Magnetization steps of spins 3/2 on a tube of 4 stacked triangles

All 12 sites have spin s = 3/2. H = Σ J Sᵢ·Sⱼ over 21 bonds:
J = 2 on 1–2, 1–3, 2–3, 4–5, 4–6, 5–6, 7–8, 7–9, 8–9, 10–11, 10–12, 11–12
J = 1 on 1–4, 2–5, 3–6, 4–7, 5–8, 6–9, 7–10, 8–11, 9–12
Bound the lowest energy E(S) of each total spin. With M the total Sᶻ, which M are provably the ground state's in H − hM?

Bounds on E(S) are rounded outwards (lower ones down, upper ones up), and the largest ε is rounded up. Gaps, steps and percentages come from the printed numbers.

The polarized state has E(18) = 12×4.5 + 9×2.25 = 74.25. A magnon Σ uᵢS⁻ᵢ lowers this by ε if εuᵢ = Σⱼ J sⱼ(uᵢ − uⱼ). Here Σⱼ J sⱼ is 7.5 on {1,2,3,10,11,12} and 9 on {4…9}, which leads to ε(ε − 3)(ε − 9)²(ε − 12)²(ε² − 6ε + 9/2)(ε² − 24ε + 279/2)² = 0. The largest ε is the top root of ε² − 24ε + 279/2, just under 14.1214 (2-fold). With each spin split into 2s spins 1/2, magnons are bosons whose hard cores and SᶻSᶻ repulsion (J > 0) only raise the energy, so E(18 − k) ≥ 74.25 − 14.1214k, and ε is the saturation field.

For S = 16, split H − 13M into solvable pieces, whose minima add up to a lower bound. S(A) sums the spins on the sites A, and a ⊗ b → c gives the sizes of two spins and of their sum. M′ is a piece's own M:
  S₁·S₄ − 3M′ is least at 3/2 ⊗ 3/2 → 2: −0.75 − 3×2 = −6.75; likewise S₂·S₅, S₃·S₆, S₇·S₁₀, S₈·S₁₁ and S₉·S₁₂
  S₄·S₇ − 3M′ is least at 3/2 ⊗ 3/2 → 2: −0.75 − 3×2 = −6.75; likewise S₅·S₈ and S₆·S₉
  S(1,2,3)² − 10M′ is least at spin 9/2: 24.75 − 10×(9/2) = −20.25; likewise S(10,11,12)²
  S(4,5,6)² − 7M′ is least at spin 5/2: 8.75 − 7×(5/2) = −8.75; likewise S(7,8,9)²
The pieces' fields total 10 + 3 = 13 on 1, 2, 3, 10, 11, 12; 7 + 2×3 = 13 on 4…9. Subtract the squares' s(s+1) terms, 45. The sum is −6×6.75 − 3×6.75 − 2×20.25 − 2×8.75 − 45 = −163.75, so at M = S, E(S) ≥ −163.75 + 13S.

A moment bound minimizes ⟨H⟩ requiring only ⟨O†O⟩ ≥ 0 for spin polynomials O of a given degree (at degree 3, scalars and vectors on connected sites), and that S² acts as S(S+1) in the moments used. From degree 2 it also uses two facts about a sector's lowest state: ⟨[H, Sᵢ·Sⱼ×Sₖ]⟩ = 0, and ⟨[O, [H, O]]⟩ ≥ 0 for O = Σ c Sᵢ·Sⱼ. At S = 16 the sizes are 10 (<0.1 s), 232 (0.2 s) and 1272 (2 s) moments. Certified bounds on E(S), with the pieces retuned for each S:
S | multiplets | magnons ≥ | pieces ≥ | degree 1 ≥ | degree 2 ≥ | degree 3 ≥ | trial ≤
17 | 11 | 60.12 | 59.25 | 34.68 | 59.64 | 60.12 | 60.13
16 | 66 | 46.00 | 44.25 | 22.00 | 46.08 | 46.73 | 46.96
15 | 286 | 31.88 | 31.25 | 10.09 | 33.45 | 34.27 | 34.67
14 | 989 | 17.76 | 19.25 | −1.06 | 21.67 | 22.62 | 23.17
13 | 2871 | 3.64 | 7.25 | −11.45 | 10.70 | 11.75 | 12.41
12 | 7216 | −10.48 | −4.75 | −21.09 | 0.52 | 1.63 | 2.39
11 | 16,016 | −24.60 | −13.75 | −29.97 | −8.87 | −7.72 | −6.89
10 | 31,812 | −38.73 | −22.75 | −38.11 | −17.50 | −16.33 | −15.43
9 | 57,068 | −52.85 | −31.75 | −45.51 | −25.37 | −24.17 | −23.24
8 | 93,016 | −66.97 | −40.75 | −52.17 | −32.47 | −31.26 | −30.30
7 | 138,216 | −81.09 | −47.75 | −58.08 | −38.80 | −37.58 | −36.61
6 | 187,396 | −95.21 | −54.75 | −63.25 | −44.36 | −43.13 | −42.18
5 | 231,308 | −109.33 | −59.75 | −67.68 | −49.14 | −47.90 | −46.98
4 | 258,192 | −123.45 | −63.25 | −71.37 | −53.14 | −51.87 | −51.02
3 | 256,816 | −137.58 | −66.75 | −74.33 | −56.35 | −55.04 | −54.28
2 | 220,286 | −151.70 | −70.25 | −76.54 | −58.76 | −57.39 | −56.75
1 | 149,226 | −165.82 | −70.75 | −78.02 | −60.35 | −58.90 | −58.43
0 | 52,844 | −179.94 | −71.25 | −78.76 | −61.12 | −59.60 | −59.32

Relative to the spectrum's width, about 74.25 + 59.32 = 133.57, the worst gaps to the trial energies are 90% for magnons (at S = 0), 10% for pieces (at S = 2), 19% for degree 1 (at S = 17), 1.6% for degree 2 (at S = 7) and 0.73% for degree 3 (at S = 7).

M = S is lowest wherever its trial energy − hS is below the lower bound − hS′ of every other spin S′. That proves these steps below saturation:
  M = 0 between h = 0 and −58.9 + 59.32 = 0.42
  M = 15 between h = 34.67 − 22.62 = 12.05 and 46.73 − 34.67 = 12.06
  M = 16 between h = 46.96 − 34.27 = 12.69 and 60.12 − 46.96 = 13.16
  M = 17 between h = 60.13 − 46.73 = 13.4 and 74.25 − 60.13 = 14.12
The widest of these, at 17/18 of the full M, spans 5.1% of the saturation field. The table leaves M = 1, 2, 3, 4, 5, 6, 7, 8, 9, 10, 11, 12, 13 and 14 undecided.